An electron in a spherical shell with a metal core: local-energy bounds

In effective atomic units, H = −½∇² − 1.5/(r² − 9) acts in the 3D continuum region 3 < r < 6, with ψ = 0 on both walls. The potential is the attraction to the electron's image in a grounded metal core. Bound E, the lowest level with ℓ = 0, from both sides. Levels are counted within that sector.

Bounds are rounded outwards (lower ones down, upper ones up). Gaps come from the printed numbers.

Put r = 3 + 3x and write the radial function as f(x)/r. On 0 < x < 1,
  Hf = [−(2x + x²)f″ − 3f]/(36x + 18x²).
The boundary conditions are f(0) = 0 and f(1) = 0. If f > 0 inside, E lies between the extremes of the local energy e = Hf/f (Barta). For e to stay finite, f needs f″(0) = −(3/2)f′(0) and f″(1) = 0.

Degree 4 allows:
  f = x(1 − x)(4 + x − 2x²) = 4x − 3x² − 3x³ + 2x⁴,
  f′ = 4 − 6x − 9x² + 8x³,
  f″ = −6 − 18x + 24x²,
  (36x + 18x²)·Hf = 51x² − 21x³ − 30x⁴,
  e = (17 + 10x)/(48 + 36x − 18x² − 12x³).
Expand both polynomials in x^j(1 − x)^(3 − j):
j | numerator | denominator | ratio
0 | 17 | 48 | 0.354
1 | 61 | 180 | 0.339
2 | 71 | 198 | 0.359
3 | 27 | 54 | 0.500
The denominators are positive, so f has no other zero and e is a weighted mean of the ratios. Rows 1 and 3, rounded outwards, prove 0.338 ≤ E ≤ 0.500.

Degree 9 does better:
  f = x(1 − x)(2068 + 517x − 1142x² − 230x³ + 235x⁴ + 55x⁵ − 43x⁶ + 5x⁷) = 2068x − 1551x² − 1659x³ + 912x⁴ + 465x⁵ − 180x⁶ − 98x⁷ + 48x⁸ − 5x⁹,
  f′ = 2068 − 3102x − 4977x² + 3648x³ + 2325x⁴ − 1080x⁵ − 686x⁶ + 384x⁷ − 45x⁸,
  f″ = −3102 − 9954x + 10944x² + 9300x³ − 5400x⁴ − 4116x⁵ + 2688x⁶ − 360x⁷,
  (36x + 18x²)·Hf = 27663x² − 6957x³ − 32280x⁴ + 105x⁵ + 14172x⁶ − 966x⁷ − 2112x⁸ + 375x⁹,
  e = (9221 + 6902x − 3858x² − 3823x³ + 901x⁴ + 579x⁵ − 125x⁶)/(24816 + 18612x − 10602x² − 9612x³ + 1440x⁴ + 2070x⁵ − 186x⁶ − 198x⁷ + 30x⁸).
Expand both polynomials in x^j(1 − x)^(8 − j):
j | numerator | denominator | ratio
0 | 9221 | 24816 | 0.3715748
1 | 80670 | 217140 | 0.3715115
2 | 302644 | 814530 | 0.3715566
3 | 634347 | 1707324 | 0.3715446
4 | 810956 | 2182890 | 0.3715057
5 | 646739 | 1740786 | 0.3715213
6 | 314048 | 845214 | 0.3715603
7 | 84910 | 228540 | 0.3715323
8 | 9797 | 26370 | 0.3715207
Rows 4 and 0, rounded outwards, prove 0.3715056 ≤ E ≤ 0.3715748. Subdivision sharpens that to 0.3715206 ≤ E ≤ 0.3715748, with e least at x = 1.

The next level in the sector is Δ ≈ 1.59 higher. Polynomials fitted to flatten e about a numerical solution's energy, checked exactly, give:
degree | lower | upper | gap/Δ | seconds
6 | 0.3695 | 0.3737 | 0.0026 | 0.008
8 | 0.371514 | 0.371554 | 2.5e-5 | 0.01
10 | 0.37153377 | 0.37153401 | 1.5e-7 | 0.02

At E ≈ 0.3715 the eigenfunction's series begins x − 0.75x² − 0.802x³ + 0.440x⁴ + 0.229x⁵, and f/2068 begins x − 0.75x² − 0.802x³ + 0.441x⁴ + 0.225x⁵. The printed f of degree 9 has ⟨r⟩ ≈ 4.432, against 4.432 for the eigenfunction (both uncertified). Its bounds are 3.4e-5 Δ apart, while its mean energy agrees with E to 1e-8 Δ.

The sector's lowest level of H + gr² is concave in g, with slope ⟨r²⟩. Local-energy bounds put it above 0.391466 at g = 0.001, above 0.351571 at g = −0.001 and below 0.371534 at g = 0. The two chords give 19.932 ≤ ⟨r²⟩ ≤ 19.963.